Two-photon Rabi model with a Kerr term: can a converged truncation be trusted?

A doublet (σz = ±1, σ₊ = σ₋† = |↑⟩⟨↓|) couples to an untruncated oscillator a. In units of a's quantum,
H = a†a + 4σz + 0.0005a†²a² + 0.55(a² + a†²)(σ₊ + σ₋).
Among the states that H connects to |1,↓⟩ (one quantum), the lowest level seems to settle when a few are kept. Is that plateau the sector's ground energy?

Bounds are rounded outwards (lower ones down, upper ones up). Gaps and percentages come from the printed numbers.

a²σ₊ annihilates |1,↓⟩, and a†²σ₊ and a†²σ₋ alternately generate |1,↓⟩, |3,↑⟩, |5,↓⟩, |7,↑⟩, |9,↓⟩, …. In this chain d(n) = ⟨n|H|n⟩ and β(n) = ⟨n−1|H|n⟩², counting sites from 0.
|4j+1,↓⟩: d(2j) = (4j+1) − 4 + 0.0005(4j+1)(4j) = 0.008j² + 4.002j − 3, β(2j) = 0.3025(4j+1)(4j).
|4j+3,↑⟩: d(2j+1) = (4j+3) + 4 + 0.0005(4j+3)(4j+2) = 0.008j² + 4.01j + 7.003, β(2j+1) = 0.3025(4j+3)(4j+2).
Thus d = −3, 7.003, 1.01, 11.021, 5.036, 15.055, 9.078, 19.105, … and β = 0, 1.815, 6.05, 12.705, 21.78, 33.275, 47.19, 63.525, ….

Cut after sites 1, 2, 3, 4, 6 and 8, the chain gives the upper bounds −3.17826, −3.20683, −3.21596, −3.21890, −3.22061 and −3.22099.

Further along, a flat wave of alternating sign has about this energy:
n | (d(n) + d(n+1))/2 | β(n+1) | β(n+2) | mean d minus both √β
2 | 6.0155 | 12.705 | 21.78 | −2.22
4 | 10.0455 | 33.275 | 47.19 | −2.59
10 | 22.2315 | 153.065 | 181.5 | −3.61
20 | 42.8615 | 546.315 | 598.95 | −4.99
40 | 85.3215 | 2058.815 | 2159.85 | −6.53
100 | 222.3015 | 12404.315 | 12650.55 | −1.55
200 | 482.6015 | 49006.815 | 49495.05 | 38.8
400 | 1123.2015 | 194811.815 | 195784.05 | 239

For any weight q > 0, a link can lower the energy by at most qψ(n)² + (β/q)ψ(n−1)², by a completed square. So H ≥ diag R, with R(n) = d(n) − q(n) − β(n+1)/q(n+1) and q(0) = 0. The weights q(2j) = 0.5(4j+1) and q(2j+1) = 0.55(4j+3) give, for n ≥ 1,
R(2j) = 0.008j² + 4.002j − 3 − 0.5(4j+1) − 0.55(4j+2) = 0.008j² − 0.198j − 4.6,
R(2j+1) = 0.008j² + 4.01j + 7.003 − 0.55(4j+3) − 0.605(4j+4) = 0.008j² − 0.61j + 2.933.
So the lowest energy is E ≥ R(77) = −8.695.

Now keep up to 100 sites exact. For the tail, q(2j) = 0.55(4j+1) and q(2j+1) = 0.55(4j+3) give, for n ≥ 1,
R(2j) = 0.008j² + 4.002j − 3 − 0.55(4j+1) − 0.55(4j+2) = 0.008j² − 0.398j − 4.65,
R(2j+1) = 0.008j² + 4.01j + 7.003 − 0.55(4j+3) − 0.55(4j+4) = 0.008j² − 0.39j + 3.153.
Positive Schur pivots on those sites prove each lower bound. With S = d(0) − E ≈ 2.35:
last site kept | lower (pivots) | upper (chain cut there) | gap/S | time
12 | −9.60 (tail) | −3.22 | 2.7 | 4 ms
24 | −9.60 (tail) | −3.22 | 2.7 | 6 ms
40 | −9.60 (tail) | −4.32 | 2.2 | 8 ms
58 | −9.39 (tail) | −5.12 | 1.8 | 10 ms
78 | −7.77 (tail) | −5.33 | 1.0 | 10 ms
99 | −5.345993 | −5.345979 | 6.0e-6 | 10 ms
(tail): set by the least R further out.

So the plateau is misleading: E lies at least 2.12 below −3.22099. The last trial state peaks on site 48, |97,↓⟩, with ⟨a†a⟩ ≈ 98.0 and ⟨σz⟩ ≈ −0.038, where the chain cut after site 8 has ⟨a†a⟩ ≈ 1.15 and ⟨σz⟩ ≈ −0.944 (uncertified). The first bound is short by 143% of S.